Building the Kantorovich potential of three electrons on 11 sites of a triangular lattice

A finite lattice model has three electrons, at most one per site. Along two unit vectors at 60°, the sites are A (1,0), B (2,0), C (3,0), D (1,1), E (2,1), F (3,1), G (0,2), H (1,2), J (2,2), K (3,2), L (0,3):

  A B C
   D E F
  G H J K
   L

The Coulomb pair energy 120/r is rounded to w = 120, 69, 60, 45, 40, 35 at squared distances r² = 1, 3, 4, 7, 9, 12. The mean occupations are ρ = A 0.2, B 0.4, C 0.4, D 0.4, E 0.2, F 0.2, G 0.4, H 0.2, J 0.2, K 0.2, L 0.2. A plan is a mixture of configurations (lists of occupied sites) with these means, and V is the least mean repulsion of any plan. No quantum state with these occupations has less.

The pair energies are
    B   C   D   E   F   G   H   J   K   L
A 120  60 120  69  45  69  60  45  35  45
B     120 120 120  69  60  69  60  45  45
C          69 120 120  45  60  69  60  40
D             120  60 120 120  69  45  69
E                 120  69 120 120  69  60
F                      45  69 120 120  45
G                         120  60  40 120
H                             120  60 120
J                                 120  69
K                                      45

Given any potential u on the sites, call a configuration's repulsion minus its sum of u its net energy. If c is the lowest of the 165 net energies, averaging gives V ≥ c + Σ u_i ρ_i. Start from the Fermi–Amaldi potential, 2/3 of Σ_{j≠i} w_ij ρ_j, rounded: u = A 138, B 150, C 133, D 163, E 189, F 148, G 130, H 172, J 148, K 111, L 124. The lowest is AFH, with c = 174 − 138 − 148 − 172 = −284, so V ≥ −284 + 436.4 = 152.4.

If every lowest configuration has at most k electrons in a set S, but ρ(S) > k, raising u on S by δ gains δ(ρ(S) − k), until a fuller configuration ties. Each step scans many sets for an S with a large gain. It lists the configurations that are lowest, then one that ties with them soonest and its present net energy.
1. S = BCD has ρ = 1.2 but gets none from AFH. ACH has 1 there, at 180 − 138 − 133 − 172 = −263, so δ = 21. Now u = (138, 171, 154, 184, 189, 148, 130, 172, 148, 111, 124), c = −284, V ≥ 177.6.
2. S = DEGH has ρ = 1.2 but gets at most 1 from ACH, AFH, BFH, BFL, CDL. CDH has 2 there, at 249 − 154 − 184 − 172 = −261, so δ = 23. Now u = (138, 171, 154, 207, 212, 148, 153, 195, 148, 111, 124), c = −307, V ≥ 182.2.
3. S = ABDEGJ has ρ = 1.8 but gets 1 from ACH, AFH, BFH, CDH, CDL. CDJ has 2 there, at 207 − 154 − 207 − 148 = −302, so δ = 5. Now u = (143, 176, 154, 212, 217, 148, 158, 195, 153, 111, 124), c = −312, V ≥ 186.2.
4. S = BCGK has ρ = 1.4 but gets at most 1 from ACH, AFH, BFH, CDH, CDJ, CDL. BFG has 2 there, at 174 − 176 − 148 − 158 = −308, so δ = 4. Now u = (143, 180, 158, 212, 217, 148, 162, 195, 153, 115, 124), c = −316, V ≥ 187.8.
5. S = ABDE has ρ = 1.2 but gets 1 from ACH, BFG, BFH, BHK, CDH, CDJ, CDL, EGK. AEG has 2 there, at 207 − 143 − 217 − 162 = −315, so δ = 1. Now u = (144, 181, 158, 213, 218, 148, 162, 195, 153, 115, 124), c = −317, V ≥ 188.

The lowest configurations can now be mixed into ρ, and such a plan attains the bound:
probability | configuration | repulsion | sum of u
0.2 | AEG | 69 + 69 + 69 = 207 | 524
0.2 | BFG | 69 + 60 + 45 = 174 | 491
0.2 | BHK | 69 + 45 + 60 = 174 | 491
0.2 | CDJ | 69 + 69 + 69 = 207 | 524
0.2 | CDL | 69 + 40 + 69 = 178 | 495
Hence V = 0.2·207 + 0.2·174 + 0.2·174 + 0.2·207 + 0.2·178 = 188, which is 139.12 below the mean field, Σ_{i<j} w_ij ρ_i ρ_j = 327.12. Relative to that 139.12, the gap was 26% initially, 7.5% after step 1, 1.3% after step 3 and 0.14% after step 4.